A wire network of seven cells at flux 1/5 per square

· · · 1 · ·
· · 2 2 · ·
3 3 4 4 4 5
3 6 4 4 4 ·
· · · 7 · ·

Equal digits mark the unit squares of one cell, and thin wires follow the cells' outlines. With f = 1/5 flux quanta per square, bound the lowest eigenvalue λ of (−i d/ds − a)², where a is the vector potential along a wire and junctions are Kirchhoff. In a superconductor, λ sets the Little–Parks shift of Tc.

Bounds are rounded outwards (lower ones down, upper ones up). Percentages come from the printed bounds.

From the picture's lower left corner, the junctions are at A(3, 4), B(4, 4), C(2, 3), D(4, 3), E(5, 3), F(2, 2), G(5, 2), H(1, 1), I(2, 1), J(3, 1), K(4, 1). A ring of length P whose flux is δ from an integer costs at least (2πδ/P)². Share out each wire's kinetic energy among rings:

cells enclosed | wires | P | flux | level | share | share×level ≥
1 | AB AB′ | 4 | 1/5 | π²/100 | 1/3 | 0.0328
3 | CF CH FH | 8 | 3/5 | π²/100 | 1/3 | 0.0328
5 | EG EG′ | 4 | 1/5 | π²/100 | 1/3 | 0.0328
6 | FH FI HI | 4 | 1/5 | π²/100 | 1/3 | 0.0328
7 | JK JK′ | 4 | 1/5 | π²/100 | 1/3 | 0.0328
1, 2 | AB′ AC BD CD | 8 | 3/5 | π²/100 | 1/3 | 0.0328
4, 5 | CD CF DE EG′ FI GK IJ JK | 12 | 7/5 | π²/225 | 1/3 | 0.0146
4, 7 | CD CF DE EG FI GK IJ JK′ | 12 | 7/5 | π²/225 | 1/3 | 0.0146
2, 3, 4, 6 | AB AC BD CH DE EG GK HI IJ JK | 16 | 12/5 | π²/400 | 1/3 | 0.0082

No wire's shares may exceed 1 in all, and each wire collects share×level from every ring through it. The phase θ is for later.

wire | cells beside it | ℓ | θ = 2πf∫x dy | share used | cost per probability
AB | 1, 2 | 1 | 0 | 2/3 | 0.0328 + 0.0082 = 0.0410
AB′ | 1 | 3 | −2π/5 | 2/3 | 0.0328 + 0.0328 = 0.0656
AC | 2 | 2 | −4π/5 | 2/3 | 0.0328 + 0.0082 = 0.0410
BD | 2 | 1 | −8π/5 | 2/3 | 0.0328 + 0.0082 = 0.0410
CD | 2, 4 | 2 | 0 | 1 | 0.0328 + 0.0146 + 0.0146 = 0.0620
CF | 3, 4 | 1 | −4π/5 | 1 | 0.0328 + 0.0146 + 0.0146 = 0.0620
CH | 3 | 5 | 0 | 2/3 | 0.0328 + 0.0082 = 0.0410
DE | 4 | 1 | 0 | 1 | 0.0146 + 0.0146 + 0.0082 = 0.0374
EG | 4, 5 | 1 | −2π | 1 | 0.0328 + 0.0146 + 0.0082 = 0.0556
EG′ | 5 | 3 | −12π/5 | 2/3 | 0.0328 + 0.0146 = 0.0474
FH | 3, 6 | 2 | −2π/5 | 2/3 | 0.0328 + 0.0328 = 0.0656
FI | 4, 6 | 1 | −4π/5 | 1 | 0.0328 + 0.0146 + 0.0146 = 0.0620
GK | 4 | 2 | −2π | 1 | 0.0146 + 0.0146 + 0.0082 = 0.0374
HI | 6 | 1 | 0 | 2/3 | 0.0328 + 0.0082 = 0.0410
IJ | 4 | 1 | 0 | 1 | 0.0146 + 0.0146 + 0.0082 = 0.0374
JK | 4, 7 | 1 | 0 | 1 | 0.0328 + 0.0146 + 0.0082 = 0.0556
JK′ | 7 | 3 | 2π/5 | 2/3 | 0.0328 + 0.0146 = 0.0474

The cheapest wire bounds the whole, so λ ≥ 0.0374, set by DE, GK and IJ. From above, London's trial state has constant modulus. If its phase winds (0, 1, 1, 1, 0, 0, 0) times around the cells, its loop currents 2πj obey Kirchhoff's equations, with lengths as resistances and winding − flux as the source:

4j₁ − j₂ = −1/5
−j₁ + 6j₂ − 2j₄ = 1 − 2/5
8j₃ − j₄ − 2j₆ = 1 − 3/5
−2j₂ − j₃ + 10j₄ − j₅ − j₆ − j₇ = 1 − 6/5
−j₄ + 4j₅ = −1/5
−2j₃ − j₄ + 4j₆ = −1/5
−j₄ + 4j₇ = −1/5

Thus j ≈ (−0.02708, 0.09166, 0.04040, −0.01147, −0.05287, −0.03267, −0.05287), and Σj×(right side) ≈ 0.1065. Times 4π², over the total length 31, this gives λ ≤ 0.1357. The windings (0, 0, 1, 1, 0, 0, 0) give the next-lowest value, 0.1425.

Solving on each wire gives an exact count. The levels below k² number Σ⌊kℓ/π⌋ plus the negative pivots of the Hermitian matrix with diagonal Σ cot kℓ and off-diagonals −Σexp(iθ)/sin kℓ.

Here every kℓ is below π, so only the pivots count.

k | pivots, A to K | count
0.3266 | 4.93, 3.84, 4.56, 4.55, 4.44, 4.99, 1.88, 3.70, 3.35, 3.68, 0.0029 | 0
0.3267 | 4.93, 3.84, 4.56, 4.55, 4.44, 4.99, 1.87, 3.70, 3.35, 3.67, −0.00035 | 1

The count gives 0.106667 ≤ λ ≤ 0.106733. The rings reach 35% of that upper bound, and London's exceeds it by 27%.

The three methods at this and other fields:

flux f | rings' bound, best shares | λ | London's bound | windings
1/16 | 0.0182 | 0.0484 to 0.0485 | 0.0541 | (0, 0, 0, 1, 0, 0, 0)
1/8 | 0.0307 | 0.0594 to 0.0595 | 0.0725 | (0, 0, 0, 1, 0, 0, 0)
3/16 | 0.0481 | 0.100 to 0.101 | 0.124 | (0, 0, 1, 1, 0, 0, 0)
1/5 | 0.0379 | 0.106667 to 0.106733 | 0.136 | (0, 1, 1, 1, 0, 0, 0)
1/4 | 0.0452 | 0.112 to 0.113 | 0.156 | (0, 0, 1, 2, 0, 0, 0)
3/8 | 0.0385 | 0.154 to 0.155 | 0.235 | (0, 1, 1, 3, 0, 0, 0)
1/2 | 0.0568 | 0.163 to 0.164 | 0.334 | (0, 1, 1, 3, 0, 1, 1)